Cluster expansion of a lattice gas on the trillium lattice: how to share the energy among clusters

The infinite trillium lattice has sites (2,1,−1), (0,0,0), (−1,2,1), (1,−1,2), repeated with periods (4,0,0), (0,4,0) and (0,0,4), with metric R² = x² + y² + z². Each site has an occupation n = 0 or 1, and H = Σ V nᵢnⱼ + Σ W nᵢnⱼnₖ − Σ μ nᵢ, counting each pair once, with couplings labelled by symmetry class. W₁ acts on every image of the equilateral triangle (−2,1,−1), (0,0,0), (−1,2,1) (1 per site). W₂ acts on every image of the triangle (2,1,−1), (0,0,0), (−1,2,1) (6 per site).

class | R² | example | pairs per site
1 | 6 | (2,1,−1) to (0,0,0) | 3
2 | 14 | (0,0,0) to (3,2,1) | 6
3 | 16 | (0,0,0) to (4,0,0) | 3

Bound the ground-state energy per site, E₀, for (V₁, V₂, V₃, W₁, W₂, μ) = (6, 2, 3, −2, 1, 8), (4, 1, 1, 1, −1, 17) and (8, 3, −1, −1, 2, 20).

Lower bounds given as decimals are rounded down. Gaps come from the printed bounds.

With spatial averages θ = ⟨n⟩, P = ⟨nᵢnⱼ⟩ and T = ⟨nᵢnⱼnₖ⟩, the energy per site is E = 3V₁P₁ + 6V₂P₂ + 3V₃P₃ + W₁T₁ + 6W₂T₂ − μθ. If a cluster's energy ε averages to E over its symmetry images, then E₀ ≥ min ε. Equal shares divide each coefficient by the number of such terms in the cluster. Optimized shares, from a linear program, move weight between terms that are congruent under the lattice's symmetries. Consistent marginals also allow differences of congruent products that are not in H, which average to zero too. Every bound is checked exactly on all states. The clusters need not be nested, and a site's letter also stands for its value.

sites | cluster | terms in θ, P₁, P₂, P₃, T₁, T₂ | states up to symmetry
7 | a (1,−1,−2), b (−2,1,−1), c (2,1,−1), d (0,0,0), e (−1,−2,1), f (−1,2,1), g (1,−1,2) | 7, 9, 6, 3, 3, 6 | 32
9 | a (2,1,−1), b (0,0,0), c (4,0,0), d (3,−2,1), e (−1,2,1), f (3,2,1), g (1,−1,2), k (1,3,2), l (2,1,3) | 9, 13, 14, 5, 2, 14 | 272
11 | a (−1,2,−3), b (1,3,−2), c (−2,1,−1), d (2,1,−1), e (−4,0,0), f (0,0,0), g (0,4,0), k (−1,−2,1), l (−1,2,1), m (−3,−1,2), o (−2,1,3) | 11, 15, 18, 6, 1, 18 | 384

The 7-site cluster can be checked by hand. The table below lists its states up to symmetry, with their sums of the terms in θ, P₁, P₂, P₃, T₁, T₂, and their energies.
For (6, 2, 3, −2, 1, 8), equal shares for (θ, P₁, P₂, P₃, T₁, T₂) are (−8/7, 2, 2, 3, −2/3, 1), which gives ε₁ ≥ −16/7. Adding (1/7)(a + b + c + e + f + g) − (6/7)d, which averages to 0, gives ε₁′ ≥ −2.
For (4, 1, 1, 1, −1, 17), equal shares are (−17/7, 4/3, 1, 1, 1/3, −1), which gives ε₂ ≥ −40/7. Adding (3/7)(a + b + c + e + f + g) − (18/7)d − (4/3)(ac + bf + eg) + (2/3)(ad + bd + cd + de + df + dg), which averages to 0, gives ε₂′ ≥ −5.
For (8, 3, −1, −1, 2, 20), equal shares are (−20/7, 8/3, 3, −1, −1/3, 2), which gives ε₃ ≥ −47/7. Adding (27/56)(a + b + c + e + f + g) − (81/28)d − (5/12)(ac + bf + eg) + (5/24)(ad + bd + cd + de + df + dg), which averages to 0, gives ε₃′ ≥ −23/4.

abcdefg | sums of its terms | 21ε₁ | 3ε₁′ | 21ε₂ | 3ε₂′ | 21ε₃ | 24ε₃′
0000000 | 0, 0, 0, 0, 0, 0 | 0 | 0 | 0 | 0 | 0 | 0
0000001 | 1, 0, 0, 0, 0, 0 | −24 | −3 | −51 | −6 | −60 | −57
0000011 | 2, 0, 1, 0, 0, 0 | −6 | 0 | −81 | −9 | −57 | −42
0000101 | 2, 1, 0, 0, 0, 0 | −6 | 0 | −74 | −12 | −64 | −60
0000110 | 2, 0, 0, 1, 0, 0 | 15 | 3 | −81 | −9 | −141 | −138
0000111 | 3, 1, 1, 1, 0, 0 | 75 | 12 | −83 | −12 | −82 | −69
0001000 | 1, 0, 0, 0, 0, 0 | −24 | −6 | −51 | −15 | −60 | −138
0001001 | 2, 1, 0, 0, 0, 0 | −6 | −3 | −74 | −15 | −64 | −126
0001011 | 3, 2, 1, 0, 0, 1 | 75 | 9 | −97 | −15 | 37 | 6
0001101 | 3, 3, 0, 0, 1, 0 | 40 | 4 | −62 | −14 | −19 | −68
0001110 | 3, 2, 0, 1, 0, 0 | 75 | 9 | −76 | −12 | −89 | −138
0001111 | 4, 4, 1, 1, 1, 1 | 184 | 25 | −64 | −11 | 61 | 40
0010011 | 3, 0, 3, 0, 0, 0 | 54 | 9 | −90 | −9 | 9 | 45
0010100 | 2, 0, 0, 0, 0, 0 | −48 | −6 | −102 | −12 | −120 | −114
0010101 | 3, 1, 1, 0, 0, 0 | 12 | 3 | −104 | −15 | −61 | −45
0010110 | 3, 0, 1, 1, 0, 0 | 33 | 6 | −111 | −12 | −138 | −123
0010111 | 4, 1, 3, 1, 0, 0 | 135 | 21 | −92 | −12 | −16 | 18
0011011 | 4, 3, 3, 0, 0, 3 | 219 | 30 | −120 | −15 | 243 | 258
0011100 | 3, 2, 0, 0, 0, 0 | 12 | 0 | −97 | −15 | −68 | −114
0011101 | 4, 4, 1, 0, 1, 1 | 121 | 16 | −85 | −14 | 82 | 64
0011110 | 4, 3, 1, 1, 0, 1 | 156 | 21 | −99 | −12 | 12 | −6
0011111 | 5, 5, 3, 1, 1, 3 | 328 | 46 | −87 | −11 | 267 | 292
0100111 | 4, 2, 2, 1, 0, 0 | 135 | 21 | −85 | −15 | −23 | 0
0101111 | 5, 6, 2, 1, 2, 2 | 293 | 41 | −52 | −10 | 211 | 218
0110101 | 4, 1, 2, 1, 0, 0 | 93 | 15 | −113 | −15 | −79 | −54
0110110 | 4, 1, 2, 2, 0, 0 | 156 | 24 | −92 | −12 | −100 | −78
0110111 | 5, 2, 4, 2, 0, 0 | 258 | 39 | −73 | −12 | 22 | 63
0111101 | 5, 5, 2, 1, 1, 2 | 265 | 37 | −87 | −11 | 162 | 172
0111110 | 5, 5, 2, 2, 1, 2 | 328 | 46 | −66 | −8 | 141 | 148
0111111 | 6, 7, 4, 2, 2, 4 | 500 | 71 | −54 | −7 | 396 | 446
1110111 | 6, 3, 6, 3, 0, 0 | 423 | 63 | −33 | −9 | 123 | 180
1111111 | 7, 9, 6, 3, 3, 6 | 735 | 105 | −21 | −3 | 630 | 720

For (6, 2, 3, −2, 1, 8), take particles only at (4,−4,−4), (5,−1,−2), (1,7,−2), (−2,5,−1), (0,0,0), (3,2,1), (5,7,2), (2,−3,3), (0,4,4), (−1,−2,5), (5,3,6), (2,1,7), with periods (8,0,0), (0,12,0), (0,0,12) (72-site cell, space group C2). Its moments (θ, P₁, P₂, P₃, T₁, T₂) are (1/6, 0, 5/216, 0, 0, 0), so E₀ ≤ −19/18. The table gives a lowest state of each cluster under equal shares, and its lower bounds. Gaps, in brackets, are relative to the ordering energy (a uniformly random configuration’s energy minus this one’s), 25/4 + 19/18 = 263/36. Consistent marginals gain nothing over optimized shares on these clusters.

sites | lowest state | equal | optimized
7 | 0010100 | −16/7 (17%) | −2 (13%)
9 | 000100010 | −16/9 (9.9%) | −8/7 (1.2%)
11 | 00010011001 | −52/33 (7.1%) | −8/7 (1.2%)

So −8/7 ≤ E₀ ≤ −19/18. On 7 sites equal shares pick 0010100, which, averaged over the cluster's symmetries, gives ⟨d⟩ = 0 but ⟨a⟩ = 1/3, although these are congruent.

For (4, 1, 1, 1, −1, 17), take particles only at (1,3,−2), (1,7,−2), (2,1,−1), (0,−4,0), (0,0,0), (4,4,0), (3,−2,1), (7,−2,1), (−1,2,1), (−1,6,1), (3,6,1), (1,−1,2), (−2,−3,3), (−2,1,3), (2,5,3), (0,0,4), (0,4,4), (1,7,6), with periods (4,0,4), (−4,0,8), (0,12,0) (36-site cell, space group P2₁). Its moments are (1/2, 5/27, 29/108, 1/6, 0, 11/108), so E₀ ≤ −43/9. Gaps, in brackets, are relative to the ordering energy, −31/8 + 43/9 = 65/72. An entry “same” repeats the bound to its left.

sites | lowest state | equal | optimized | marginals
7 | 0011011 | −40/7 (104%) | −5 (25%) | same
9 | 001110011 | −5.819 (115%) | −779/161 (6.7%) | −29/6 (6.2%)
11 | 11011011011 | −416/55 (309%) | −34/7 (8.8%) | −29/6 (6.2%)

So −29/6 ≤ E₀ ≤ −43/9. On 7 sites equal shares pick 0011011, which gives ⟨ad⟩ = 1/2 but ⟨ac⟩ = 0.

For (8, 3, −1, −1, 2, 20), take particles only where x ≡ 1 mod 4 (4-site cell, space group R32). Its moments are (1/4, 0, 0, 1/4, 0, 0), so E₀ ≤ −23/4. Gaps, in brackets, are relative to the ordering energy, 9/8 + 23/4 = 55/8. Consistent marginals gain nothing over optimized shares on these clusters.

sites | lowest state | equal | optimized
7 | 0000110 | −47/7 (14%) | −23/4
9 | 000111000 | −118/15 (31%) | −23/4
11 | 00001110000 | −71/11 (10%) | −23/4

So E₀ = −23/4.

The linear programs for the two largest clusters took 0.2 s on 9 sites and 0.1 s on 11 sites.